Squares of differential operators for a position-dependent mass

(a) On the line, with p = −i d/dx, let H = 3px²p + p² + 2x⁴ − (1/2)x². Enclose E₀, the infimum of ⟨H⟩.
(b) As in (a), with H = 3px²p + p² + 3x⁴ − (1/2)x².
(c) As in (a), with H = 3px²p + p² + 4x⁴ − (1/2)x².

Bounds are rounded outwards (lower ones down, upper ones up). Gaps and percentages come from the rounded numbers as printed.

(a) H is real, so take ψ real. Products are reduced by parts: ∫fψψ′ = −½∫f′ψ².

The squares
  2‖x²ψ − (3/8)ψ‖² = ⟨2x⁴ − (3/2)x² + 9/32⟩
  3‖xψ′‖² = ⟨3px²p⟩
  ‖ψ′ + xψ‖² = ⟨p² + x² − 1⟩
add up to ⟨H − 23/32⟩, so E₀ ≥ 23/32 > 0.71.

Mixing xψ′ into the squares does better:
  2‖x²ψ + (19/16)xψ′ + (3/8)ψ‖² = ⟨(361/128)px²p + 2x⁴ − (45/8)x² − 39/64⟩
  (23/128)‖xψ′ + (14/23)ψ‖² = ⟨(23/128)px²p − 63/1472⟩
  ‖ψ′ + (9/4)xψ‖² = ⟨p² + (81/16)x² − 9/4⟩
  (1/16)‖xψ‖² = ⟨(1/16)x²⟩
These add up to ⟨H − 267/92⟩, so E₀ ≥ 267/92 > 2.90.

The state e^(−x²) has ⟨px²p⟩ = 3/4, ⟨p²⟩ = 1, ⟨x⁴⟩ = 3/16 and ⟨x²⟩ = 1/4, so E₀ ≤ 9/4 + 1 + 3/8 − 1/8 = 7/2 = 3.5.

So 2.90 ≤ E₀ ≤ 3.50, a gap of 33% of the height above the least value of H's Weyl symbol (1.82). Numerically (uncertified) E₀ ≈ 3.290. On the same scale the lower bounds 0.71 and 2.90 miss it by 142% and 21%, and the upper by 12%.

(b) The squares
  3‖x²ψ − (1/3)ψ‖² = ⟨3x⁴ − 2x² + 1/3⟩
  3‖xψ′‖² = ⟨3px²p⟩
  ‖ψ′ + (6/5)xψ‖² = ⟨p² + (36/25)x² − 6/5⟩
  (3/50)‖xψ‖² = ⟨(3/50)x²⟩
add up to ⟨H − 13/15⟩, so E₀ ≥ 13/15 > 0.86.

Mixing xψ′ into the squares does better:
  3‖x²ψ + xψ′ + (1/3)ψ‖² = ⟨3px²p + 3x⁴ − 7x² − 2/3⟩
  ‖ψ′ + (5/2)xψ‖² = ⟨p² + (25/4)x² − 5/2⟩
  (1/4)‖xψ‖² = ⟨(1/4)x²⟩
These add up to ⟨H − 19/6⟩, so E₀ ≥ 19/6 > 3.16.

The state e^(−x²) has ⟨px²p⟩ = 3/4, ⟨p²⟩ = 1, ⟨x⁴⟩ = 3/16 and ⟨x²⟩ = 1/4, so E₀ ≤ 9/4 + 1 + 9/16 − 1/8 = 59/16 < 3.69.

So 3.16 ≤ E₀ ≤ 3.69, a gap of 26% of the height above the least value of H's Weyl symbol (2.05). Numerically (uncertified) E₀ ≈ 3.530. On the same scale the lower bounds 0.86 and 3.16 miss it by 130% and 18%, and the upper by 7.8%.

(c) The squares
  4‖x²ψ − (5/12)ψ‖² = ⟨4x⁴ − (10/3)x² + 25/36⟩
  3‖xψ′‖² = ⟨3px²p⟩
  ‖ψ′ + (5/3)xψ‖² = ⟨p² + (25/9)x² − 5/3⟩
  (1/18)‖xψ‖² = ⟨(1/18)x²⟩
add up to ⟨H − 35/36⟩, so E₀ ≥ 35/36 > 0.97.

Mixing xψ′ into the squares does better:
  4‖x²ψ + (27/32)xψ′ + (1/4)ψ‖² = ⟨(729/256)px²p + 4x⁴ − (65/8)x² − 19/32⟩
  (39/256)‖xψ′ + (8/39)ψ‖² = ⟨(39/256)px²p − 31/1248⟩
  ‖ψ′ + (11/4)xψ‖² = ⟨p² + (121/16)x² − 11/4⟩
  (1/16)‖xψ‖² = ⟨(1/16)x²⟩
These add up to ⟨H − 1051/312⟩, so E₀ ≥ 1051/312 > 3.36.

The state e^(−x²) has ⟨px²p⟩ = 3/4, ⟨p²⟩ = 1, ⟨x⁴⟩ = 3/16 and ⟨x²⟩ = 1/4, so E₀ ≤ 9/4 + 1 + 3/4 − 1/8 = 31/8 < 3.88.

So 3.36 ≤ E₀ ≤ 3.88, a gap of 23% of the height above the least value of H's Weyl symbol (2.23). Numerically (uncertified) E₀ ≈ 3.716. On the same scale the lower bounds 0.97 and 3.36 miss it by 123% and 16%, and the upper by 7.4%.